Combining N-representability conditions on a budget: 10 electrons in 7 orbitals of NSe⁻ at 2.90 Å

NSe⁻, with its nuclei 2.90 Å apart along z. We keep 10 electrons in 7 atom-centred combinations of ROHF/def2-SVP orbitals of the triplet, and freeze the other 32. They are 1 = s(N), 2 = s(Se), 3 = p(N→Se), 4 = p(Se→N), 5 = px(Se), 6 = px(N), 7 = py(N).

H = Σ h_pq E_pq + ½ Σ (pq|rs)(E_pq E_rs − δ_qr E_ps), where E_pq = a_p†a_q + b_p†b_q, and a and b annihilate up and down electrons. Our bounds are for this finite model, defined by these rounded integrals, with h_pq = h_qp, (pq|rs) = (qp|rs) = (rs|pq) and all others zero. Repulsion integrals under 2 were replaced by their mean field. All energies are in millihartree.
h11 = −4066, h22 = −2964, h33 = −3710, h44 = −2593, h55 = −2422, h66 = −3662, h77 = −3659, h12 = 8, h13 = −196, h14 = −39, h23 = 11, h24 = −229, h34 = 2, h56 = −2
(11|11) = 680, (11|22) = 167, (11|33) = 625, (11|44) = 196, (11|55) = 166, (11|66) = 650, (11|77) = 650, (22|22) = 477, (22|33) = 191, (22|44) = 421, (22|55) = 422, (22|66) = 173, (22|77) = 173, (33|33) = 679, (33|44) = 230, (33|55) = 188, (33|66) = 608, (33|77) = 608, (44|44) = 426, (44|55) = 370, (44|66) = 203, (44|77) = 203, (55|55) = 416, (55|66) = 172, (55|77) = 172, (66|66) = 687, (66|77) = 617, (77|77) = 686
(13|13) = 116, (16|16) = 131, (17|17) = 131, (24|24) = 87, (25|25) = 92, (34|34) = 5, (36|36) = 37, (37|37) = 37, (45|45) = 24, (67|67) = 35
(11|12) = −2, (11|13) = −35, (11|14) = 9, (11|23) = −8, (11|24) = 32, (11|34) = −14, (11|56) = −2, (22|13) = 22, (22|14) = −8, (22|24) = −10, (22|34) = −8, (22|56) = −2, (33|12) = −3, (33|13) = 44, (33|14) = 6, (33|23) = −7, (33|24) = 42, (33|34) = −8, (44|13) = 31, (44|14) = −6, (44|24) = 21, (55|13) = 21, (55|14) = −6, (55|24) = 3, (55|34) = −5, (55|56) = −2, (66|12) = −3, (66|13) = 10, (66|14) = 6, (66|23) = −7, (66|24) = 34, (66|34) = −11, (77|12) = −3, (77|13) = 10, (77|14) = 6, (77|23) = −7, (77|24) = 34, (77|34) = −11
(12|13) = −2, (12|24) = −3, (13|14) = −6, (13|24) = 8, (13|34) = 5, (14|24) = 2, (16|25) = 5, (16|35) = 2, (16|36) = 17, (16|45) = 3, (17|37) = 17, (23|24) = −5, (24|34) = 8, (24|56) = 2, (25|36) = 3, (25|45) = 4, (25|46) = 2, (36|45) = 2

What is the best lower bound on the energy E of the lowest triplet that we can find, if the conditions that we add to P, Q and G may cost 4000 in all? The variational 2-RDM (two-electron reduced density matrix) lower bound, or bootstrap, is a semidefinite program. Its unknowns are the one- and two-body moments (expectation values), and it minimizes ⟨H⟩ under conditions that the true state meets. The moments that it finds, the minimizer, need not be those of any state. They can be taken real, and averaged over spin rotations and the changes of orbitals' signs that leave H unchanged. For an open shell, averaging over rotations makes the program smaller but the bound weaker. We start with the sum rules ⟨N⟩ = 10, ⟨E_pq N⟩ = 10⟨E_pq⟩ and ⟨S²⟩ = 2, and with ⟨O†O⟩ ≥ 0 for every O that removes two electrons (the P condition), adds two (Q) or moves one (G).

For orbital 1, say, α1 = a1†a1, β1 = b1†b1, α1′ = 1 − α1, n1 = E11, m1 = 2 − n1, q1 = n1 − 1, S1 is its spin, and z1 and s1 project on zero and single occupation. A configuration lists the number of electrons in each orbital. The upper bound comes from a trial state, here the lowest triplet eigenvector, at −18336.687. Its main configurations, with their weights rounded down, are 2211211 83.1%, 2220211 13.4%, 2202211 1.3%, 2211121 0.61%, 1221211 0.41%, 2112211 0.40%. Numbers are computed in floating point unless they are called proved. Proved bounds are rounded outwards. Unproved energies and gains can be off by 1 in their last digit, as we round them so that they add up. Working uses the printed numbers, an expectation value given without working uses the unrounded moments, and a 0 may be a small number rounded.

P, Q and G give −18350.920, which leaves a gap of 14.233. We show a few of the moments, rounded, in units of 10⁻³. We mostly pick ones that differ a lot from the trial state's, or that a test below depends on.
moment | meaning | trial state | minimizer
m5 | holes in px(Se) | 10 | 152
s3 | p(N→Se) singly occupied | 842 | 796
m2m5 | holes in s(Se) times holes in px(Se) | 0 | 1
q4m5 | excess electrons in p(Se→N) times holes in px(Se) | 4 | 113
S3·S4 | spin correlation of p(N→Se) and p(Se→N) | −472 | −537
S4·S6 | spin correlation of p(Se→N) and px(N) | −269 | −176
E65 | an electron from px(Se) to px(N) | 82 | 168
Against the trial state, the minimizer changes the terms of H that move no electrons by −12.10. Among the others, it saves most on moving an electron from px(Se) to px(N) (−2.04), then an electron from s(N) to p(N→Se) (−0.71).

Erdahl's T1 condition is ⟨O†O + OO†⟩ ≥ 0 for any sum O of products of three annihilators. The three-body terms cancel. T2 is like T1, but for products of a creator followed by two annihilators. The negative eigenvalues of the whole T1 matrix, over spin orbitals, add up to −411 in those units, with most weight on products of the orbitals 347 (17%), 346 (16%), 334 (7%) and 445 (6%). Those of T2 add up to −2422, led by 4†34 (6%), 3†45 (6%), 3†34 (5%) and 3†37 (5%).

To find the numbered tests, we scan thousands of simple inequalities at the minimizer, and pick a few that it breaks, favouring short ones with a large estimated gain.

(1) X = α4 + β4 − α2′ − α5′ − β5′ takes integer values, so X(X − 1) ≥ 0.
⟨½X(X − 1)⟩ = ⟨α2′ + α5′ + β5′ − α2′α4 − α2′β4 + α2′α5′ + α2′β5′ + α4β4 − α4α5′ − β4α5′ − α4β5′ − β4β5′ + α5′β5′⟩ = 2 + 76 + 76 − 2 − 2 + 0 + 0 + 72 − 65 − 67 − 67 − 65 + 3 = −39, which is impossible. The trial state gives 16.2. Mixing in 39/55.2 ≈ 71% of the trial state would repair it, so alone it can close at most that much of the gap.

(2) W = 3 S3·S4 − 5 S3·S7 vanishes unless p(N→Se) has an unpaired electron. If only orbital 4 has one too, W ≥ −9/4, and if only 7 has, W ≥ −5/4. If both have, W is −½ in the quartet and −3 or 4 in the doublets. So W ≥ −3 s3.
⟨3 s3 + 3 S3·S4 − 5 S3·S7⟩ = 3(796) + 3(−537) − 5(188) = −163, which is impossible. The trial state gives 146.

(3) X = β1′ + α4 + β4 − α5′ − β5′ takes integer values, so X(X − 1) ≥ 0.
⟨½X(X − 1)⟩ = ⟨α5′ + β5′ + β1′α4 + β1′β4 − β1′α5′ − β1′β5′ + α4β4 − α4α5′ − β4α5′ − α4β5′ − β4β5′ + α5′β5′⟩ = 76 + 76 + 1 + 4 − 1 − 0 + 72 − 65 − 67 − 67 − 65 + 3 = −33, which is impossible. The trial state gives 22.3. So alone it can close at most 33/55.3 ≈ 60% of the gap.

(4) X = m1 + m5 − q4, or 5 less the electrons in s(N), p(Se→N) and px(Se), takes integer values, so X² ≥ X.
⟨X⟩ = ⟨m1 + m5 − q4⟩ = 7 + 152 − (−86) = 245
⟨X²⟩ = ⟨1 + m1 + m5 + 2 z1 − s4 + 2 z5 − 2 m1q4 + 2 m1m5 − 2 q4m5⟩ = 1000 + 7 + 152 + 2(1) − 771 + 2(3) − 2(2) + 2(3) − 2(113) = 172
⟨½X(X − 1)⟩ = ½(172) − ½(245) = −36.5, which is impossible. The trial state gives 18.5.

T2′ extends T2 by letting each of its two squares add its own single annihilators, on any of the same orbitals, to O. Braces limit O to some orbitals. Three sets in braces give the orbitals for each of O's three factors. Doublet or quartet limits O to that spin. Three-positivity is ⟨O†O⟩ ≥ 0 for every O with terms of degree one and three, with the three-body moments as new unknowns.
A condition's cost is its number of Lagrange multipliers: one for an equation or inequality, and r(r + 1)/2 for each spin block with r rows, which makes 3724 for P, Q and G. Its least eigenvalue is that of its matrix at the current minimizer, in the moments' units, with a row for each distinct product of operators. Its gain is the rise in the bound when we add it and solve again. Higher moments are chosen to make the least eigenvalue as large as possible, even where kept conditions share them.
These are the candidates, each tried on its own. Some come from the tests. The others are of types drawn at random, with any orbitals picked from many choices for a large estimated gain, at this minimizer or at the one with another candidate added.
condition | cost | least eigenvalue | gain
(a) (3) alone | 1 | – | 2.515
(b) (1) alone | 1 | – | 3.598
(c) T2 on {3,4,5}†{3,6}{3,4,6} | 345 | −45 | 1.257
(d) T1 on {1,3,4,6,7} | 875 | −39 | 1.418
(e) T1 on {3,4,5,6,7} | 875 | −43 | 1.972
(f) three-positivity on {3,4,5} | 1094 | −15 | 5.024
(g) quartet T2 on {3,4,5,6,7} | 1275 | −45 | 1.947
(h) T2′ on {3,4,6,7}†{3,4}{3,4,6,7} | 1806 | −65 | 4.148

Do the gains add? We try some pairs.
conditions | cost | sum of their gains | gain together
(a) and (b) | 2 | 6.113 | 3.598
(a) and (c) | 346 | 3.772 | 3.526
(a) and (h) | 1807 | 6.663 | 6.252
(b) and (c) | 346 | 4.855 | 4.614
(b) and (d) | 876 | 5.016 | 5.372
(b) and (g) | 1276 | 5.545 | 5.399
(c) and (e) | 1220 | 3.229 | 2.341
(c) and (h) | 2151 | 5.405 | 4.635
(d) and (f) | 1969 | 6.442 | 6.175
(d) and (h) | 2681 | 5.566 | 4.163
(f) and (g) | 2369 | 6.971 | 6.510
(f) and (h) | 2900 | 9.172 | 8.458
Of these pairs, (a) and (b) overlap most, by 2.515. (b) and (d) help each other most, by 0.356.

These are all the combinations that fit the budget and leave no room for another candidate.
conditions | cost | sum of their gains | gain together
(a), (b), (c), (d), (e) and (f) | 3191 | 15.784 | 7.360
(a), (b), (c), (d), (e) and (g) | 3372 | 12.707 | 6.957
(a), (b), (c), (d), (e) and (h) | 3903 | 14.908 | 7.964
(a), (b), (c), (d), (f) and (g) | 3591 | 15.759 | 7.829
(a), (b), (c), (e), (f) and (g) | 3591 | 16.313 | 8.015
(a), (b), (c), (f) and (h) | 3247 | 16.542 | 8.777
(a), (b), (c), (g) and (h) | 3428 | 13.465 | 7.657
(a), (b), (d), (f) and (h) | 3777 | 16.703 | 8.702
(a), (b), (d), (g) and (h) | 3958 | 13.626 | 7.514
(a), (b), (e), (f) and (h) | 3777 | 17.257 | 9.019
(a), (b), (e), (g) and (h) | 3958 | 14.180 | 7.780
We keep (a), (b), (e), (f) and (h). Adding up the separate gains would have made the same choice.

The gap is now 5.214. What is still wrong with the minimizer? The unit is now 10⁻⁴.
moment | meaning | trial state | minimizer
m5 | holes in px(Se) | 104 | 1019
q7 | excess electrons in py(N) | 0 | 111
S1·S7 | spin correlation of s(N) and py(N) | 9 | 21
S5·S6 | spin correlation of px(Se) and px(N) | 0 | −386
E65 | an electron from px(Se) to px(N) | 816 | 1655
Against the trial state, the minimizer changes the terms of H that move no electrons by +0.39. Among the others, it saves most on moving an electron from px(Se) to px(N) (−1.99), then an electron from s(Se) to p(Se→N) (−1.62), then an electron from s(N) to p(N→Se) (−1.13).

The negative eigenvalues of T1 add up to −290, led by 347 (20%), 346 (19%), 335 (18%) and 336 (10%). Those of T2 add up to −3352, led by 6†34 (5%), 4†33 (4%), 5†67 (4%) and 3†46 (4%).

(5) An orbital that is empty or doubly occupied acts as a spin ½ (Anderson's pseudospin), which adding a pair flips. W = ¼[(n5 − 1)(n7 − 1) + (E57² + E75²)] is a product of the pseudospins of px(Se) and py(N). It is ¼ or −¾ if neither is singly occupied, and otherwise 0. So W ≤ ¼(1 − s7).
⟨¼(1 − s7) − W⟩ = ⟨¼ − ¼ q7 − ¼ s7 + ¼ m5q7 − ½ E75²⟩ = 2500 − ¼(111) − ¼(9887) + ¼(−82) − ½(1) = −20.5, which is impossible. The trial state gives 0.

(6) The spin of py(N) can couple to s(N) only while that holds one electron, and S1·S7 is −¾ in a singlet and ¼ in a triplet. So S1·S7 ≤ ¼ s1.
⟨¼ s1 − S1·S7⟩ = ¼(70) − 21 = −3.5, which is impossible. The trial state gives 3.7.

Leaving out each addition in turn would lose 0.000, 0.207, 0.322, 1.239 and 1.851. So (3) could now be dropped. For comparison, P, Q and G would leave 11.798 with all of T1 at a cost of 6958, or 5.815 with all of T2′ at a cost of 74781.

For the member of the multiplet with Sz = S, which S₊ annihilates, instead of the average over rotations, P, Q and G alone would cost 10675 and leave an energy gap of 6.485.

For the conditions that we kept, the Lagrange multipliers write H as a constant plus terms with nonnegative expectation values (a sum-of-squares certificate, too long to print). Rounding them and the trial state, checking in exact arithmetic and rounding the result outwards proves −18341.901 ≤ E ≤ −18336.686.
Evaluating the certificate in the trial state shows where the remaining gap is, rounded so as to add up: 0.868 in Q, 1.339 in G, 0.933 in (1), 0.356 in T1 on {3,4,5,6,7}, 1.173 in three-positivity on {3,4,5} and 0.545 in T2′ on {3,4,6,7}†{3,4}{3,4,6,7}. The other conditions have under 0.001 each.